Two-sided Dirac bounds for a muon bound to a hollow Gd nucleus

In the continuum in three dimensions (ħ = c = 1, unit mass), the radial Dirac equations are G′ + κG/r = (1 + E − V)F and F′ − κF/r = (1 − E + V)G, with V = −0.467/2.7 for r < 2.7 and −0.467/r beyond. This models a fixed nucleus with Z = 64, with rounded parameters and no other forces, and mc² is taken as 105.7 MeV. Bound the lowest level above −1 for κ = −1 (1s1/2), κ = −2 (2p3/2) and κ = 1 (2p1/2). Errors are relative to the binding energy 1 − E.

Bounds are rounded outwards (lower ones down, upper ones up). Errors come from the printed numbers.

Eliminating F shows that Q = ∫[(G′ + κG/r)²/(1 + E − V) + (1 − E + V)G²] dr vanishes on an eigenfunction. Its denominator is positive for E > −1, as V ≤ 0. Completing the square with any guess y(r) for −F/G gives Q ≥ ∫(1 + y²)(L − E)G² dr, where L = V + (1 − y² + y′ − 2κy/r)/(1 + y²). So E ≥ inf L. Since Q falls as E rises, any G with Q < 0 at a trial energy under 1 puts a level below it (Talman's minimax). Averages are taken in G². From a simple start, and with coefficients from convex optimization, each step adds the term that does best and can be rounded and proved in interval arithmetic, with near ties going to the shorter formula. A few of the others, picked by rank, are compared with it, using unrounded and uncertified optima. The tables give L at a few radii, the lower bound's error, and the time to round and prove it. Errors are measured from the middle of a validated node count's interval.

Take κ = −1 (1s1/2). As V ≥ −0.467/r, E ≥ √(1 − 0.467²) ≥ 0.8842 (65%).
1. With y = 0.2, L = V + (0.96 + 0.4/r)/1.04 ≥ 0.8925, tightest at r ≈ 2.7.
2. Adding r/(25 + r²) removes 67% of the error. That gain would be 96% as large with e^(−0.5r) and 31% with r/√(100 + r²). The constant drops out. With y = 1.66r/(25 + r²), y′ + 2y/r = 1.66(75 + r²)/(25 + r²)² and L ≥ 0.9175, tightest at r ≈ 2.7 and 5.2.
3. Adding r/(4 + r²) removes 33% of the error. That gain would be 79% as large with r e^(−0.5r) and 7.0% with r e^(−2r). With y = 1.9r/(25 + r²) − 0.17r/(4 + r²), y′ + 2y/r = 1.9(75 + r²)/(25 + r²)² − 0.17(12 + r²)/(4 + r²)² and L ≥ 0.9216, tightest at r ≈ 2.7 and 5.9.
A node count gives 0.929777 < E < 0.929778.
step | L(0.9) | L(2.5) | L(4.5) | L(7.5) | L(10) | error | time
1 | 1.1775 | 0.9040 | 0.9048 | 0.9121 | 0.9148 | 53% | 10 ms
2 | 1.0086 | 0.9281 | 0.9183 | 0.9241 | 0.9369 | 17% | 50 ms
3 | 0.9466 | 0.9299 | 0.9250 | 0.9250 | 0.9363 | 12% | 0.1 s
G = r e^(−0.27r) has ⟨V⟩ ≈ −0.103373 and ⟨0.27²/(1.9325 − V)⟩ ≈ 0.035826, whose sum is below −0.0675, so E ≤ 0.9325 (3.9%). G = r e^(−0.353√(r² + 9)) has ⟨V⟩ ≈ −0.1098803 and ⟨(0.353r/√(9 + r²))²/(1.92993 − V)⟩ ≈ 0.0398054, whose sum is below −0.07007, so E ≤ 0.92993 (0.22%). The Schrödinger equation gives about 0.930216, rest mass included, which these bounds exclude even without the node count.

Take κ = −2 (2p3/2). As V ≥ −0.467/r, E ≥ √(1 − (0.467/2)²) ≥ 0.97235 (1.8%).
1. With y = 0.1184, L = V + (0.98598144 + 0.4736/r)/1.01401856 ≥ 0.97235, tightest at r = ∞.
A node count gives 0.97283991 < E < 0.97283992.
step | L(3) | L(6) | L(10) | L(16) | L(20) | error | time
1 | 0.97237 | 0.97236 | 0.97236 | 0.97235 | 0.97235 | 1.8% | 20 ms
G = r² e^(−0.23r) has ⟨V⟩ ≈ −0.05322779 and ⟨0.23²/(1.972887 − V)⟩ ≈ 0.02611393, whose sum is below −0.027113, so E ≤ 0.972887 (0.17%). G = r² e^(−0.238√(r² + 4)) has ⟨V⟩ ≈ −0.053495001 and ⟨(0.238r/√(4 + r²))²/(1.9728497 − V)⟩ ≈ 0.026344647, whose sum is below −0.0271503, so E ≤ 0.9728497 (0.036%).

Take κ = 1 (2p1/2).
1. With y = −1.39/r + 0.115, y′ − 2y/r = 4.17/r² − 0.23/r and L ≥ 0.9708, tightest at r ≈ 10.
2. Adding r e^(−2r) removes 31% of the error. That gain would be 81% as large with e^(−0.1r). With y = −1.399/r + 0.1132 − 0.51r e^(−2r), y′ − 2y/r = 4.197/r² − 0.2264/r + 0.51(1 + 2r)e^(−2r) and L ≥ 0.97115, tightest at r ≈ 2.7 and 8.9.
3. Adding r/(1 + r²) removes 48% of the error. That gain would be 97% as large with 1/(0.5 + r). With y = −0.9/r + 0.1178 − 1.7r e^(−2r) − 0.5519r/(1 + r²), y′ − 2y/r = 2.7/r² − 0.2356/r + 1.7(1 + 2r)e^(−2r) + 0.5519(1 + 3r²)/(1 + r²)² and L ≥ 0.97153, tightest at r ≈ 1.1, 5.4 and 12.
A node count gives 0.9719357 < E < 0.9719358.
step | L(3) | L(5.7) | L(9.6) | L(15) | L(20) | error | time
1 | 0.9727 | 0.9720 | 0.9709 | 0.9711 | 0.9714 | 4.0% | 0.1 s
2 | 0.97288 | 0.97167 | 0.97117 | 0.97163 | 0.97209 | 2.8% | 0.2 s
3 | 0.97329 | 0.97158 | 0.97158 | 0.97157 | 0.97165 | 1.4% | 0.2 s
G = r² e^(−0.24r) has ⟨V⟩ ≈ −0.05546921 and ⟨(3/r − 0.24)²/(1.971999 − V)⟩ ≈ 0.02746765, whose sum is below −0.028001, so E ≤ 0.971999 (0.23%). G = r² e^(−0.248√(r² + 4)) has ⟨V⟩ ≈ −0.05556489 and ⟨(3/r − 0.248r/√(4 + r²))²/(1.971959 − V)⟩ ≈ 0.02752324, whose sum is below −0.028041, so E ≤ 0.971959 (0.083%).

Without the node counts, the best bounds above put E(−2) − E(−1) between 4.48 and 5.42 MeV, and E(1) − E(−2) between −0.140 and −0.041 MeV, which fixes the sign of this spin–orbit splitting.